Partition function of an Ising spin glass on the Frucht graph

Spins σ = ±1 on sites a to l have H = −ΣJσσ′ over 18 bonds.
J = 1: ag, ah, bc, bh, cd, ci, de, ef, ej, fg, fk, hl, il, kl
J = −1: ab, dj, gk, ij
Bound ln Z at kT = 1.

Bounds are rounded outwards (lower ones down, upper ones up), and the gaps between them come from the printed numbers.

As a trial state, keep only the tree ab, ag, bc, ci, dj, ef, fg, hl, ij, il, kl. Correlations multiply along it, with t = tanh(1) = 0.7616, so the other bonds' J⟨σσ⟩ are: ah via bcil, −t⁵; bh via cil, t⁴; cd via ij, t³; de via jicbagf, −t⁸; ej via fgabci, t⁷; fk via gabcil, −t⁷; gk via abcil, t⁶. Gibbs–Bogoliubov adds (t³ + t⁴ − t⁵ + t⁶ − t⁸)/T to 12 ln 2 + 11 ln cosh(1), so ln Z ≥ 13.693. Retuning the tree's correlations gives 14.054, with ab moving most, to −0.43.

If a random tree contains each bond with probability ρ, then H is the mean of tree models with couplings J/ρ, and convexity bounds ln Z from above. With the two trees
ab, ag, ci, de, ej, fk, gk, hl, ij, il, kl
ah, bc, bh, cd, ci, de, dj, ef, fg, fk, il
equally likely, ln Z ≤ 12 ln 2 + 7 ln cosh(2) + 4 ln cosh(1) ≤ 19.328. Over all 6,235 spanning trees, ρ is the effective resistance: it runs from about 0.54 on dj to about 0.73 on ef. The unrounded values give 19.121.

Any n sites can hold Σρ ≤ n − 1, and within that limit the best ρ evens out |J|/ρ. The densest part is the whole graph, with Σ|J| = 18 for eleven tree bonds. So ln Z ≤ 12 ln 2 + 11 ln cosh(18/11) ≤ 19.103, whatever the signs.

Splitting Z by the relative signs of some spins merges them into one, which feels the sum of their fields. Each line bounds one branch's ln Z with its own best ρ, after any constant ΣJσσ′/T among the merged spins.
a = b: field c + g + 2h; −1 + 11 ln 2 + ln cosh(2) + 9 ln cosh(5/3) ≤ 17.027
a = −b: field −c + g; 1 + 11 ln 2 + 9 ln cosh(14/9) + ln cosh(1) ≤ 17.213
a = b = d: field 2c + e + g + 2h − j; −1 + 10 ln 2 + 2 ln cosh(2) + 7 ln cosh(13/7) ≤ 16.8981
a = b = −d: field −e + g + 2h + j; −1 + 10 ln 2 + ln cosh(2) + 7 ln cosh(12/7) + ln cosh(1) ≤ 15.0617
a = −b = d: field e + g − j; 1 + 10 ln 2 + 5 ln cosh(8/5) + 2 ln cosh(3/2) + 2 ln cosh(1) ≤ 15.2440
a = −b = −d: field −2c − e + g + j; 1 + 10 ln 2 + ln cosh(2) + 7 ln cosh(12/7) + ln cosh(1) ≤ 17.0617
a = b = d = j: field 2c + 2e + g + 2h − i; −2 + 9 ln 2 + 8 ln cosh(2) ≤ 14.8384
a = b = d = −j: field 2c + g + 2h + i; 9 ln 2 + 4 ln cosh(2) + 3 ln cosh(5/3) + ln cosh(1) ≤ 14.9979
a = b = −d = j: field g + 2h − i; 9 ln 2 + ln cosh(2) + 5 ln cosh(8/5) + 2 ln cosh(1) ≤ 13.1650
a = b = −d = −j: field −2e + g + 2h + i; −2 + 9 ln 2 + 2 ln cosh(2) + 5 ln cosh(9/5) + ln cosh(1) ≤ 12.9912
a = −b = d = j: field 2e + g − i; 9 ln 2 + ln cosh(2) + 3 ln cosh(5/3) + 2 ln cosh(3/2) + 2 ln cosh(1) ≤ 13.1675
a = −b = d = −j: field g + i; 2 + 9 ln 2 + 2 ln cosh(3/2) + 3 ln cosh(4/3) + 3 ln cosh(1) ≤ 13.3727
a = −b = −d = j: field −2c + g − i; 2 + 9 ln 2 + 2 ln cosh(2) + 4 ln cosh(3/2) + 2 ln cosh(1) ≤ 15.1777
a = −b = −d = −j: field −2c − 2e + g + i; 9 ln 2 + 3 ln cosh(2) + 4 ln cosh(7/4) + ln cosh(1) ≤ 14.9936
The table sums Z over these branches and those of further splits, giving each its own retuned tree for the lower bound. The spins are picked greedily for the upper bound, in an untimed search. Gaps are relative to ln Z − 12 ln 2, which by enumeration is 6.282.
spins merged | ln Z ≥ | ln Z ≤ | gap | time
ab | 14.239 | 17.818 | 57% | 0.1 s
abd | 14.336 | 17.826 | 56% | 0.2 s
abdj | 14.431 | 16.545 | 34% | 0.3 s
abdjc | 14.423 | 16.137 | 27% | 0.5 s
abdjcf | 14.565 | 16.079 | 24% | 0.8 s
abdjcfg | 14.593 | 14.843 | 4.0% | 0.8 s
abdjcfgl | 14.599 | 14.600 | 0.016% | 0.2 s

Of three rings of 3 bonds, all are frustrated; of one ring of 4 bonds, none is frustrated. Enumeration gives the levels −12 (×6), −10 (×32), −8 (×116), −6 (×314), … and ln Z = 14.600. Bethe's choice ρ = 1 gives 16.126, which the bounds already show to be too high. At other temperatures, without branching, ln Z is bounded as follows.
T | tree ≥ | exact | reweighted ≤
4 | 8.66 | 8.83 | 9.22
2 | 9.73 | 10.20 | 11.65
1/2 | 25.47 | 25.89 | 36.71
1/4 | 49.38 | 49.79 | 72.70